Rydberg blockade on a 48-site patch of the maple-leaf lattice, at detuning Δ = 6

48 atoms sit on a triangular grid of spacing 1 (dots are empty):
   .   .   1   2   3   .   .
 .   4   5   6   .   7   8   .
   9   .  10  11  12  13  14
15  16  17  18  19  20   .  21
  22  23  24   .  25  26  27
28   .  29  30  31  32  33  34
  35  36  37  38  39   .  40
 .  41  42   .  43  44  45   .
   .   .  46  47  48   .   .
A radius of 1.9 blockades 186 pairs. No such pair may be doubly excited. In units of half the Rabi frequency, H = −Σ σˣᵢ − Δk on the allowed configurations, where k counts excited atoms and Δ = 6. Bound the lowest energy E₀.

Bounds, including those on Hψ/ψ, ⟨k⟩ and the cliques' levels, are rounded outwards (lower ones down, upper ones up). Widths come from the printed bounds.

Keeping the blockade only inside the cliques {1,4,5,10}, {2,3,6}, {7,8,13,14}, {9,15,16,22}, {11,12,18,19}, {17,23,24,29}, {20,25,32}, {21,26,27,34}, {28,35,36}, {30,31,38,39}, {33,40,45}, {37,41,42,46}, {43,44,47,48} enlarges the space, which can only lower the energy. Each clique is then a superatom whose drive grows as √size, with lowest level −(6 + √(36 + 4×4))/2 > −6.606 and −(6 + √(36 + 4×3))/2 > −6.465, so E₀ ≥ −9×6.606 − 4×6.465 = −85.314. Keeping it inside the larger parts {1…24} and {25…48}, with 2803 and 2803 states, certified diagonalization gives E₀ ≥ −43.611 − 43.611 = −87.222.

Off-diagonal elements are ≤ 0, so E₀ ≥ min Hψ/ψ for any ψ > 0 (Barta). The N(k) configurations with k excitations leave at most F(k) atoms free to be excited. Take ψ = 1.65ᵏ. Then Hψ/ψ (last column) is lowest for an excited set that leaves the most free:
k | N | such a set | F | −k/1.65 − 6k − 1.65F ≥
0 | 1 | {} | 48 | −79.2
1 | 48 | {1} | 42 | −75.91
2 | 942 | {1,3} | 38 | −75.92
3 | 9878 | {1,3,9} | 33 | −74.27
4 | 60,786 | {1,3,9,11} | 29 | −74.28
5 | 227,484 | {1,3,9,11,13} | 25 | −74.29
6 | 521,182 | {1,3,9,11,13,28} | 21 | −74.29
7 | 722,928 | {1,3,9,11,13,28,34} | 17 | −74.3
8 | 593,784 | {1,3,9,11,13,24,28,41} | 13 | −74.3
9 | 280,452 | {1,3,9,11,13,24,25,27,28} | 9 | −74.31
10 | 73,317 | {1,3,9,11,13,24,25,27,28,41} | 6 | −75.97
11 | 9954 | {1,3,9,11,13,23,25,35,38,46,48} | 3 | −77.62
12 | 584 | {1,3,9,11,13,23,25,27,35,37,45,47} | 0 | −79.28
So this ψ gives E₀ ≥ −79.28. From above, ψ = 8.4ᵏ weights the rows by N×70.56ᵏ, mostly k = 10 (2.0%), k = 11 (19.0%) and k = 12 (78.9%). The unrounded weights give ⟨k⟩ ≥ 11.766, so E₀ ≤ −(6 + 2/8.4)⟨k⟩ ≤ −73.39.

Now let ψ be any function of k. Barta gives E₀ ≥ −77.59 if every ratio r(k) = ψ(k+1)/ψ(k) has F(k)r(k) ≤ 77.59 − 6k − k/r(k−1). Rounding each down:
  r(0) = 77.59/48 → 1.616
  r(1) = (77.59 − 6 − 1/1.616)/42 → 1.689
  r(2) = (77.59 − 12 − 2/1.689)/38 → 1.694
  r(3) = (77.59 − 18 − 3/1.694)/33 → 1.752
  r(4) = (77.59 − 24 − 4/1.752)/29 → 1.769
  r(5) = (77.59 − 30 − 5/1.769)/25 → 1.79
  r(6) = (77.59 − 36 − 6/1.79)/21 → 1.82
  r(7) = (77.59 − 42 − 7/1.82)/17 → 1.867
  r(8) = (77.59 − 48 − 8/1.867)/13 → 1.946
  r(9) = (77.59 − 54 − 9/1.946)/9 → 2.107
  r(10) = (77.59 − 60 − 10/2.107)/6 → 2.14
  r(11) = (77.59 − 66 − 11/2.14)/3 → 2.149
and finally 77.59 − 72 − 12/2.149 ≈ 0.0060 ≥ 0. This is a tridiagonal eigenproblem with squared off-diagonals (k+1)F(k) = 48, 84, 114, 132, 145, 150, 147, 136, 117, 90, 66, 36. Rayleigh's upper bound replaces F(k) by its mean (k+1)N(k+1)/N(k), giving 48, 78.5, 94.4, 98.5, 93.6, 82.5, 68.0, 52.6, 38.3, 26.1, 16.4, 8.45.

Barta's and Rayleigh's bounds, each optimized separately, with parameters counted after symmetry and widths relative to the 1.4 that driving provably gains below −72:
  ψ(k), from the two tridiagonal eigenvalues (12 parameters, 0.2 s): [−77.59, −73.40], 299%

Elsewhere ψ(k) gives [−9.55, −8.72] at Δ = −4, [−22.53, −17.77] at Δ = 0, [−36.67, −28.77] at Δ = 2 and [−241.79, −240.42] at Δ = 20. For large Δ the ends approach −12Δ − 36/Δ and −12Δ − 8.45/Δ.